A sum of squares for two coupled anharmonic coordinates

(a) A particle in two dimensions has H = −∇² + V with V = 9x⁴ + 4x²y² + 2y⁴ + 2x² − 4xy − y²/4 (ħ²/2m = 1). E₀ is its lowest energy. Enclose E₀ between a sum of squares and a Gaussian.
(b) As in (a), with V = 9x⁴ + 4x²y² + 4y⁴ + 2x² − 4xy − y²/4.
(c) As in (a), with V = 9x⁴ + 4x²y² + 9y⁴ + 2x² − 4xy − y²/4.

Bounds are rounded outwards (lower ones down, upper ones up). Gaps and percentages come from the rounded numbers as printed.

(a) For any real vector field W, H = ΣAᵢ†Aᵢ + U with Aᵢ = ∂ᵢ + Wᵢ and U = V + div W − |W|². So E₀ ≥ min U.

W = (x, y) has div W = 2 and |W|² = x² + y², so
  U = 9x⁴ + 4x²y² + 2y⁴ + x² − 4xy − 5y²/4 + 2
    = 9(x² + y²/9 − 1/6)² + (17/9)(y² − 69/136)² + 2x²y² + 4(x − y/2)² + 1375/1088
and E₀ ≥ 1375/1088 > 1.26.

W = (2x, y) has div W = 3 and |W|² = 4x² + y², so
  U = 9x⁴ + 4x²y² + 2y⁴ − 2x² − 4xy − 5y²/4 + 3
    = 9(x² + y²/18 − 1/6)² + (71/36)(y² − 75/142)² + 3(xy − 1/3)² + (x − y)² + 6361/3408
and E₀ ≥ 6361/3408 > 1.86.

W = (5x/2 − y/2, 3y/2 − x/2) has div W = 4 and |W|² = 13x²/2 − 4xy + 5y²/2, so
  U = 9x⁴ + 4x²y² + 2y⁴ − 9x²/2 − 11y²/4 + 4
    = 9(x² + 2y²/9 − 1/4)² + (14/9)(y² − 9/16)² + 377/128
and E₀ ≥ 377/128 > 2.94.

Upper bound. Let ψ² be Gaussian with covariance C = [[α, κ], [κ, β]] and mean 0, so that its kinetic energy is tr C⁻¹/4. Here ⟨V⟩ = 27α² + 4αβ + 8κ² + 6β² + 2α − 4κ − β/4. With α = 1/6, β = 1/4 and κ = 1/40, E₀ ≤ (300/197 + 200/197) + (3/4 + 103/600 + 3/8 + 1/3 − 1/10 − 1/16) < 4.01.

So 2.94 ≤ E₀ ≤ 4.01, a gap of 26% of the zero-point energy (4.13). Numerically (uncertified) E₀ ≈ 3.915. On the same scale the lower bounds 1.26, 1.86 and 2.94 miss it by 64%, 50% and 24%, and the upper by 2.3%.

(b) W = (2x, 2y) has div W = 4 and |W|² = 4x² + 4y², so
  U = 9x⁴ + 4x²y² + 4y⁴ − 2x² − 4xy − 17y²/4 + 4
    = 9(x² + y²/18 − 2/9)² + (143/36)(y² − 181/286)² + 3(xy − 1/4)² + 2(x − 5y/8)² + 7y²/32 + 2033/1144
and E₀ ≥ 2033/1144 > 1.77.

W = (2x, y) has div W = 3 and |W|² = 4x² + y², so
  U = 9x⁴ + 4x²y² + 4y⁴ − 2x² − 4xy − 5y²/4 + 3
    = 9(x² + y²/6 − 1/4)² + (15/4)(y² − 4/15)² + (xy − 1/4)² + (5/2)(x − 7y/10)² + 11y²/40 + 253/120
and E₀ ≥ 253/120 > 2.10.

W = (5x/2 − y/2, 3y/2 − x/2) has div W = 4 and |W|² = 13x²/2 − 4xy + 5y²/2, so
  U = 9x⁴ + 4x²y² + 4y⁴ − 9x²/2 − 11y²/4 + 4
    = 9(x² + y²/6 − 1/4)² + (15/4)(y² − 4/15)² + x²y² + 761/240
and E₀ ≥ 761/240 > 3.17.

Upper bound. Here ⟨V⟩ = 27α² + 4αβ + 8κ² + 12β² + 2α − 4κ − β/4. With α = 3/20, β = 1/5 and κ = 1/50, E₀ ≤ (125/74 + 375/296) + (243/400 + 77/625 + 12/25 + 3/10 − 2/25 − 1/20) < 4.34.

So 3.17 ≤ E₀ ≤ 4.34, a gap of 27% of the zero-point energy (4.40). Numerically (uncertified) E₀ ≈ 4.258. On the same scale the lower bounds 1.77, 2.10 and 3.17 miss it by 57%, 49% and 25%, and the upper by 1.9%.

(c) W = (2x, 2y) has div W = 4 and |W|² = 4x² + 4y², so
  U = 9x⁴ + 4x²y² + 9y⁴ − 2x² − 4xy − 17y²/4 + 4
    = 9(x² + y²/6 − 2/9)² + (35/4)(y² − 67/210)² + x²y² + 2(x − y)² + 4477/1680
and E₀ ≥ 4477/1680 > 2.66.

W = (13x/5 − 2y/5, 11y/5 − 2x/5) has div W = 24/5 and |W|² = 173x²/25 − 96xy/25 + 5y², so
  U = 9x⁴ + 4x²y² + 9y⁴ − 123x²/25 − 4xy/25 − 21y²/4 + 24/5
    = 9(x² + 5y²/24 − 41/150)² + (551/64)(y² − 676/2755)² + (1/4)(xy − 8/25)² + 246824/68875
and E₀ ≥ 246824/68875 > 3.58.

Upper bound. Here ⟨V⟩ = 27α² + 4αβ + 8κ² + 27β² + 2α − 4κ − β/4. With α = 1/6, β = 1/6 and κ = 0, E₀ ≤ (3/2 + 3/2) + (3/4 + 1/9 + 3/4 + 1/3 − 1/24) = 353/72 < 4.91.

So 3.58 ≤ E₀ ≤ 4.91, a gap of 27% of the zero-point energy (4.86). Numerically (uncertified) E₀ ≈ 4.776. On the same scale the lower bounds 2.66 and 3.58 miss it by 44% and 25%, and the upper by 2.8%.